Bottom of the lowest band, from local energies, in a face-centred cubic lattice with space group Fd3̄m

A particle in the infinite continuum has H = −∇² + V, where

V = 6 C₁ + 3 C₂
C₁ = sin(x + y) sin z + cos(x − y) cos z
C₂ = cos 4x + cos 4y + cos 4z

Lengths are in units of a/2π and energies of (2πħ/a)²/2m, for a cube of side a. Reciprocal vectors G = (h, j, l) have integer entries that are all even or all odd, and |G|² = h² + j² + l². Bound the least energy E₀, which is measured from V's mean. “+ cyclic” adds the two images, under x → y → z → x, of all the terms before it in its sum.

Bounds are rounded outwards (lower ones down, upper ones up). Percentages come from the printed numbers.

Term by term V ≥ −(6×2 + 3×3) = −21, and subdividing the cell proves V ≥ v = −17.5. To improve on E₀ ≥ −17.5, write H = (∇ + ∇S)†·(∇ + ∇S) + ε, with S real and periodic. Here ε = V + ∇²S − |∇S|² is the local energy of exp(−S). The first term is nonnegative and annihilates exp(−S), so min ε ≤ E₀ ≤ max ε (Barta).

Build S from C₁ and C₂. Each symmetrized wave C below has −∇²C = tC, so its coefficient in ∇Cᵢ·∇Cⱼ is that in CᵢCⱼ times (tᵢ + tⱼ − t)/2.

wave | t | size at most
C₁ | 3 | 2
C₂ | 16 | 3
C₃ = cos(2x + 2y) − cos(2x − 2y) + cyclic | 8 | 6
C₄ = cos(3x + y + z) + cos(3x + y − z) + cos(3x − y + z) − cos(3x − y − z) + cyclic | 11 | 12
C₅ = cos 2x cos 2y cos 2z | 12 | 1
C₆ = cos(5x + y + z) − cos(5x + y − z) − cos(5x − y + z) − cos(5x − y − z) + cyclic | 27 | 12
C₇ = cos(4x + 4y) + cos(4x − 4y) + cyclic | 32 | 6
C₈ = cos 8x + cos 8y + cos 8z | 64 | 3

C₁² = 1/2 − (1/4) C₃ + (1/2) C₅, so |∇C₁|² = 3/2 + (1/4) C₃ − (3/2) C₅
C₁C₂ = (1/4) C₄ − (1/4) C₆, so ∇C₁·∇C₂ = C₄ + C₆
C₂² = 3/2 + C₇ + (1/2) C₈, so |∇C₂|² = 24 − 8 C₈

For S = s₁C₁ + s₂C₂, ε has mean −1.5 s₁² − 24 s₂², and its terms include C₁ times 6 − 3 s₁ and C₂ times 3 − 16 s₂.

The coefficients 2 and 0.1875 would make ∇²S cancel V. Tuned for a term-by-term estimate, S = 0.19 C₂ gives
ε = −0.8664 + 6 C₁ − 0.04 C₂ + 0.2888 C₈.
The waves add up to at most 12.987 in size, so E₀ ≥ −13.86.

Tuned for the true minimum, S = 1.2 C₁ + 0.11 C₂ gives
ε = −2.4504 + 2.4 C₁ + 1.24 C₂ − 0.36 C₃ − 0.264 C₄ + 2.16 C₅ − 0.264 C₆ + 0.0968 C₈.
Subdivision proves −7.30 ≤ ε ≤ 6.2 everywhere.

Since min ε is concave in S, it can be maximized numerically, and then proved by subdivision. The listed waves join S in order of their terms' sizes in the last ε above. The shortfall is measured from the upper end of −5.010 ≤ E₀ ≤ −5.009, which Ritz's method and a Schur complement give in 763 fully symmetric functions (the ground state is positive, so it has that symmetry).

waves in S | rounded coefficients of C₁, C₂ | E₀ ≥ | relative shortfall | time
C₁ and C₂ | 1.3, 0.11 | −7.24 | 45% | 0.3 s
+ C₄, C₆ | 1.2, 0.14 | −5.68 | 13% | 0.6 s
+ C₃, C₅, C₇, C₈ | 1.2, 0.17 | −5.56 | 11% | 0.9 s

The dual of the first row minimizes the energy over densities subject only to the uncertainty relation ⟨−∇²⟩ ≥ (9/4) ⟨C₁⟩²/⟨3/2 + (1/4) C₃ − (3/2) C₅⟩ and those for other mixtures of C₁ and C₂. These means are uncertified:

mean of | relaxed density | ground state
C₁ | −1.1 | −1.0
C₂ | −1.3 | −0.8
−∇² | 3.2 | 3.6

Second-order perturbation theory gives −6²×(1/2)/3 − 3²×(3/2)/16 ≈ −6.844, which is provably too low, by about 37% of |E₀|.